A bound from hypervirial identities for a sextic potential in two dimensions

(a) A particle in two dimensions has H = −∇² + V with V = 9r⁶ − r⁴/4 − 2r² (ħ²/2m = 1). E₀ is its lowest energy with angular momentum ℓ = 1. Bound E₀ from below using only the relations between the moments of an eigenstate.
(b) As in (a), with V = 9r⁶ − r⁴/4 − 4r².
(c) As in (a), with V = 9r⁶ − r⁴/4 − 9r².

Bounds are rounded outwards (lower ones down, upper ones up). Gaps and percentages come from the rounded numbers as printed.

(a) Writing ψ = re^(iθ)f(r) makes f a radial function in 4 dimensions, with ∇²f = f″ + 3f′/r and weight r³.

In an eigenstate the commutator of H with rⁿ⁺¹ d/dr averages to zero. Eliminating f′² by the equation of motion leaves E⟨rⁿ⟩ = ⟨rⁿV + rⁿ⁺¹V′/(2n + 2)⟩ − (n(n − 2)(n + 2)/(4(n + 1)))⟨rⁿ⁻²⟩. A combination of these reads E⟨w⟩ = ⟨wU⟩, and if its weight w(r) is positive then E ≥ inf U.

Here
  n = 2: E⟨r²⟩ = ⟨18r⁸ − 5r⁶/12 − 8r⁴/3⟩
  n = 4: E⟨r⁴⟩ = ⟨72r¹⁰/5 − 7r⁸/20 − 12r⁶/5 − 12r²/5⟩
  n = 6: E⟨r⁶⟩ = ⟨90r¹²/7 − 9r¹⁰/28 − 16r⁸/7 − 48r⁴/7⟩
The weight w = r⁶ − 15r⁴/8 + r² = r²(r² − 1)² + r⁴/8 gives wU = 90r¹²/7 − 765r¹⁰/28 + 3667r⁸/224 + 49r⁶/12 − 200r⁴/21 + 9r²/2, and
  (8r⁴ − 15r² + 8)(U − 4) = 720r¹⁰/7 − 1530r⁸/7 + 3667r⁶/28 + 2r⁴/3 − 340r²/21 + 4 = (r² − 11/12)²[(r² − 1/3)²(720r²/7 + 270/7) + 107r²/28 + 402/847] + 9809r⁴/5082 + 8425r²/6336 ≥ 0
so E₀ ≥ 4.

Upper bound. The mean energy of any trial state is at least E₀. The state f = e^(−ar²/2) has ⟨rⁿ⁺²⟩/⟨rⁿ⟩ = (n + 4)/(2a), and kinetic energy 2a. So ⟨H⟩ = 2a + 216/a³ − 3/(2a²) − 4/a, which has a minimum near a = 4.11, and a = 4 gives E₀ ≤ 8 + 27/8 − 3/32 − 1 = 329/32 < 10.282.

A more flexible state does better. Take f = (1 + 3r²)φ with φ = e^(−3r²), so that f′/φ = −18r³. Averaging over the normalized φ², ⟨rⁿ⁺²⟩/⟨rⁿ⟩ = (n + 4)/12, so ⟨r²⟩ = 1/3, ⟨r⁴⟩ = 1/6, ⟨r⁶⟩ = 1/9, ⟨r⁸⟩ = 5/54 and ⟨r¹⁰⟩ = 5/54. Then
  norm = ⟨9r⁴ + 6r² + 1⟩ = 3/2 + 2 + 1 = 9/2
  kinetic = ⟨324r⁶⟩ = 36
  potential = ⟨81r¹⁰ + 207r⁸/4 − 21r⁶/2 − 49r⁴/4 − 2r²⟩ = 15/2 + 115/24 − 7/6 − 49/24 − 2/3 = 101/12
and E₀ ≤ (36 + 101/12)/(9/2) = 533/54 < 9.871.

So 4.000 ≤ E₀ ≤ 9.871, a gap of 58% of the height above the bottom of the well (10.2). Numerically (uncertified) E₀ ≈ 9.7853. On the same scale the lower bound misses it by 57%, and the upper bounds 10.282 and 9.871 by 4.9% and 0.84%.

(b) Here
  n = 2: E⟨r²⟩ = ⟨18r⁸ − 5r⁶/12 − 16r⁴/3⟩
  n = 4: E⟨r⁴⟩ = ⟨72r¹⁰/5 − 7r⁸/20 − 24r⁶/5 − 12r²/5⟩
  n = 6: E⟨r⁶⟩ = ⟨90r¹²/7 − 9r¹⁰/28 − 32r⁸/7 − 48r⁴/7⟩
The weight w = r⁶ − 2r⁴ + 11r²/10 = r²(r² − 1)² + r²/10 gives wU = 90r¹²/7 − 4077r¹⁰/140 + 223r⁸/14 + 1097r⁶/120 − 1336r⁴/105 + 24r²/5, and
  (10r⁴ − 20r² + 11)(U − 13/4) = 900r¹⁰/7 − 4077r⁸/14 + 1115r⁶/7 + 707r⁴/12 − 1307r²/21 + 49/4 = (r² − 1)²[(r² − 2/5)²(900r²/7 + 8325/322) + (6912/161)(r² − 751/1728)²] + (17797/3024)(r² − 1/37)² ≥ 0
so E₀ ≥ 13/4 = 3.25.

Upper bound. The state f = e^(−ar²/2) has ⟨rⁿ⁺²⟩/⟨rⁿ⟩ = (n + 4)/(2a), and kinetic energy 2a. So ⟨H⟩ = 2a + 216/a³ − 3/(2a²) − 8/a, which has a minimum near a = 3.99, and a = 4 gives E₀ ≤ 8 + 27/8 − 3/32 − 2 = 297/32 < 9.29.

A more flexible state does better. Take f = (1 + 4r²)φ with φ = e^(−3r²), so that f′/φ = 2r − 24r³. Averaging over the normalized φ², ⟨rⁿ⁺²⟩/⟨rⁿ⟩ = (n + 4)/12, so ⟨r²⟩ = 1/3, ⟨r⁴⟩ = 1/6, ⟨r⁶⟩ = 1/9, ⟨r⁸⟩ = 5/54 and ⟨r¹⁰⟩ = 5/54. Then
  norm = ⟨16r⁴ + 8r² + 1⟩ = 8/3 + 8/3 + 1 = 19/3
  kinetic = ⟨576r⁶ − 96r⁴ + 4r²⟩ = 64 − 16 + 4/3 = 148/3
  potential = ⟨144r¹⁰ + 68r⁸ − 57r⁶ − 129r⁴/4 − 4r²⟩ = 40/3 + 170/27 − 19/3 − 43/8 − 4/3 = 1423/216
and E₀ ≤ (148/3 + 1423/216)/(19/3) = 12079/1368 < 8.83.

So 3.25 ≤ E₀ ≤ 8.83, a gap of 57% of the height above the bottom of the well (9.77). Numerically (uncertified) E₀ ≈ 8.709. On the same scale the lower bound misses it by 56%, and the upper bounds 9.29 and 8.83 by 5.9% and 1.2%.

(c) Here
  n = 2: E⟨r²⟩ = ⟨18r⁸ − 5r⁶/12 − 12r⁴⟩
  n = 4: E⟨r⁴⟩ = ⟨72r¹⁰/5 − 7r⁸/20 − 54r⁶/5 − 12r²/5⟩
  n = 6: E⟨r⁶⟩ = ⟨90r¹²/7 − 9r¹⁰/28 − 72r⁸/7 − 48r⁴/7⟩
The weight w = r⁶ − 9r⁴/4 + 21r²/16 = r²(r² − 9/8)² + 3r²/64 gives wU = 90r¹²/7 − 4581r¹⁰/140 + 7911r⁸/560 + 7601r⁶/320 − 633r⁴/28 + 27r²/5, and
  (16r⁴ − 36r² + 21)U = 1440r¹⁰/7 − 18324r⁸/35 + 7911r⁶/35 + 7601r⁴/20 − 2532r²/7 + 432/5 = (r² − 6/5)²[(1440/7)r²(r² − 1/2)² + (6156/35)(r² − 7/12)² + 271r²/105 + 3/20] + 4936r⁶/525 + 73r⁴/500 ≥ 0
so E₀ ≥ 0.

Upper bound. The state f = e^(−ar²/2) has ⟨rⁿ⁺²⟩/⟨rⁿ⟩ = (n + 4)/(2a), and kinetic energy 2a. So ⟨H⟩ = 2a + 216/a³ − 3/(2a²) − 18/a, which has a minimum near a = 3.73, and a = 4 gives E₀ ≤ 8 + 27/8 − 3/32 − 9/2 = 217/32 < 6.79.

A more flexible state does better. Take f = (1 + 10r²/3)φ with φ = e^(−8r²/3), so that f′/φ = 4r/3 − 160r³/9. Averaging over the normalized φ², ⟨rⁿ⁺²⟩/⟨rⁿ⟩ = 3(n + 4)/32, so ⟨r²⟩ = 3/8, ⟨r⁴⟩ = 27/128, ⟨r⁶⟩ = 81/512, ⟨r⁸⟩ = 1215/8192 and ⟨r¹⁰⟩ = 10935/65536. Then
  norm = ⟨100r⁴/9 + 20r²/3 + 1⟩ = 75/32 + 5/2 + 1 = 187/32
  kinetic = ⟨25600r⁶/81 − 1280r⁴/27 + 16r²/9⟩ = 50 − 10 + 2/3 = 122/3
  potential = ⟨100r¹⁰ + 515r⁸/9 − 278r⁶/3 − 241r⁴/4 − 9r²⟩ = 273375/16384 + 69525/8192 − 3753/256 − 6507/512 − 27/8 = −91287/16384
and E₀ ≤ (122/3 − 91287/16384)/(187/32) < 6.01.

So 0.00 ≤ E₀ ≤ 6.01, a gap of 64% of the height above the bottom of the well (9.37). Numerically (uncertified) E₀ ≈ 5.826. On the same scale the lower bound misses it by 62%, and the upper bounds 6.79 and 6.01 by 10% and 2.0%.